Testing seven moments of three qubits

X, Y, Z are Pauli matrices. Does any state have these means?
  (a) ⟨X₂⟩ = −0.2, ⟨Z₁⟩ = 0.1, ⟨Z₃⟩ = −0.8, ⟨Z₁X₂⟩ = 0.7, ⟨Z₁Z₂⟩ = −0.4, ⟨Z₁Z₃⟩ = 0, ⟨Z₁X₂Z₃⟩ = −0.2
  (b) ⟨X₂⟩ = 0.1, ⟨Z₁⟩ = 0.8, ⟨Z₃⟩ = 0.4, ⟨Z₁X₂⟩ = −0.2, ⟨Z₁Z₂⟩ = −0.9, ⟨Z₁Z₃⟩ = 0.6, ⟨Z₁X₂Z₃⟩ = −0.1
  (c) ⟨X₂⟩ = −0.4, ⟨Z₁⟩ = 0.2, ⟨Z₃⟩ = 0.4, ⟨Z₁X₂⟩ = −0.4, ⟨Z₁Z₂⟩ = −0.4, ⟨Z₁Z₃⟩ = 0.4, ⟨Z₁X₂Z₃⟩ = 0
  (d) ⟨X₂⟩ = 0, ⟨Z₁⟩ = 0.2, ⟨Z₃⟩ = 0.6, ⟨Z₁X₂⟩ = 0.2, ⟨Z₁Z₂⟩ = −0.8, ⟨Z₁Z₃⟩ = −0.2, ⟨Z₁X₂Z₃⟩ = −0.4

(a) For A = x₁·Z₁ + x₂·X₂ + x₃·Z₁X₂ + x₄·Z₂ + x₅·X₂Z₃ with real x, every state has ⟨A†A⟩ = xᵀMx ≥ 0. Here Mᵢⱼ is the real part of ⟨Oᵢ†Oⱼ⟩, for the operators O in A:
  M₁₁ = 1; M₁₂ = ⟨Z₁X₂⟩; M₁₃ = ⟨X₂⟩; M₁₄ = ⟨Z₁Z₂⟩; M₁₅ = ⟨Z₁X₂Z₃⟩
  M₂₂ = 1; M₂₃ = ⟨Z₁⟩; M₂₄ = 0; M₂₅ = ⟨Z₃⟩
  M₃₃ = 1; M₃₄ = 0; M₃₅ = ⟨Z₁Z₃⟩
  M₄₄ = 1; M₄₅ = 0
  M₅₅ = 1
With the given numbers, M = [[1, 0.7, −0.2, −0.4, −0.2], [0.7, 1, 0.1, 0, −0.8], [−0.2, 0.1, 1, 0, 0], [−0.4, 0, 0, 1, 0], [−0.2, −0.8, 0, 0, 1]]. No principal 2 × 2 minor is negative. Completing squares,
  10xᵀMx = (2/5)(−2x₁ + 5x₄)² + (2/5)(−x₁ − 4x₂ + 5x₅)² + (1/10)(−2x₁ + x₂ + 10x₃)² + (7/50)(8x₁ + 5x₂)² − (34/25)x₁².

The squared forms are independent, so a negative coefficient makes xᵀMx negative for some x, and no state has these means. For example, A = 2Z₁ − 3X₂ + Z₁X₂ + Z₂ − 2X₂Z₃ demands 19 − 12⟨Z₁X₂⟩ + 4⟨X₂⟩ + 4⟨Z₁Z₂⟩ − 8⟨Z₁X₂Z₃⟩ − 6⟨Z₁⟩ + 12⟨Z₃⟩ − 4⟨Z₁Z₃⟩ ≥ 0, but 19 − 12·0.7 + 4·(−0.2) + 4·(−0.4) − 8·(−0.2) − 6·0.1 + 12·(−0.8) = −0.4.

(b) With the given numbers, M = [[1, −0.2, 0.1, −0.9, −0.1], [−0.2, 1, 0.8, 0, 0.4], [0.1, 0.8, 1, 0, 0.6], [−0.9, 0, 0, 1, 0], [−0.1, 0.4, 0.6, 0, 1]]. Completing squares,
  10xᵀMx = (1/10)(−9x₁ + 10x₄)² + (2/5)(−x₁ + 5x₂ + 4x₃ + 2x₅)² + (1/150)(15x₁ + 26x₃ − 2x₅)² + (4/11775)(59x₃ + 157x₅)² − (328/157)x₃².

No state has these means: A = 2Z₁ + 2X₂ − 2Z₁X₂ + 2Z₂ + X₂Z₃ demands 17 + 8⟨Z₁X₂⟩ − 8⟨X₂⟩ + 8⟨Z₁Z₂⟩ + 4⟨Z₁X₂Z₃⟩ − 8⟨Z₁⟩ + 4⟨Z₃⟩ − 4⟨Z₁Z₃⟩ ≥ 0, but 17 + 8·(−0.2) − 8·0.1 + 8·(−0.9) + 4·(−0.1) − 8·0.8 + 4·0.4 − 4·0.6 = −0.2.

(c) With the given numbers, M = [[1, −0.4, −0.4, −0.4, 0], [−0.4, 1, 0.2, 0, 0.4], [−0.4, 0.2, 1, 0, 0.4], [−0.4, 0, 0, 1, 0], [0, 0.4, 0.4, 0, 1]]. Completing squares,
  5xᵀMx = (1/5)(−2x₁ + 5x₄)² + (1/5)(2x₂ + 2x₃ + 5x₅)² + (1/105)(21x₁ − 10x₂ − 10x₃)² + (1/35805)(341x₂ − 79x₃)² + (1048/341)x₃².

No square has a negative coefficient, which proves nothing by itself. But the means are those of |↑↑↑⟩ − 2|↑↓↑⟩ − |↑↓↓⟩ − |↓↑↑⟩ + |↓↑↓⟩ + |↓↓↑⟩ + |↓↓↓⟩ (with Z = 1 on ↑), of squared norm 10.

(d) With the given numbers, M = [[1, 0.2, 0, −0.8, −0.4], [0.2, 1, 0.2, 0, 0.6], [0, 0.2, 1, 0, −0.2], [−0.8, 0, 0, 1, 0], [−0.4, 0.6, −0.2, 0, 1]]. Completing squares,
  5xᵀMx = (1/5)(−4x₁ + 5x₄)² + (1/5)(x₂ + 5x₃ − x₅)² + (1/45)(9x₁ + 5x₂ − 10x₅)² + (1/1305)(97x₂ + 58x₅)² − (86/29)x₂².

No state has these means: A = 2Z₁ − 2X₂ + Z₁X₂ + 2Z₂ + 2X₂Z₃ demands 17 − 8⟨Z₁X₂⟩ + 4⟨X₂⟩ + 8⟨Z₁Z₂⟩ + 8⟨Z₁X₂Z₃⟩ − 4⟨Z₁⟩ − 8⟨Z₃⟩ + 4⟨Z₁Z₃⟩ ≥ 0, but 17 − 8·0.2 + 8·(−0.8) + 8·(−0.4) − 4·0.2 − 8·0.6 + 4·(−0.2) = −0.6.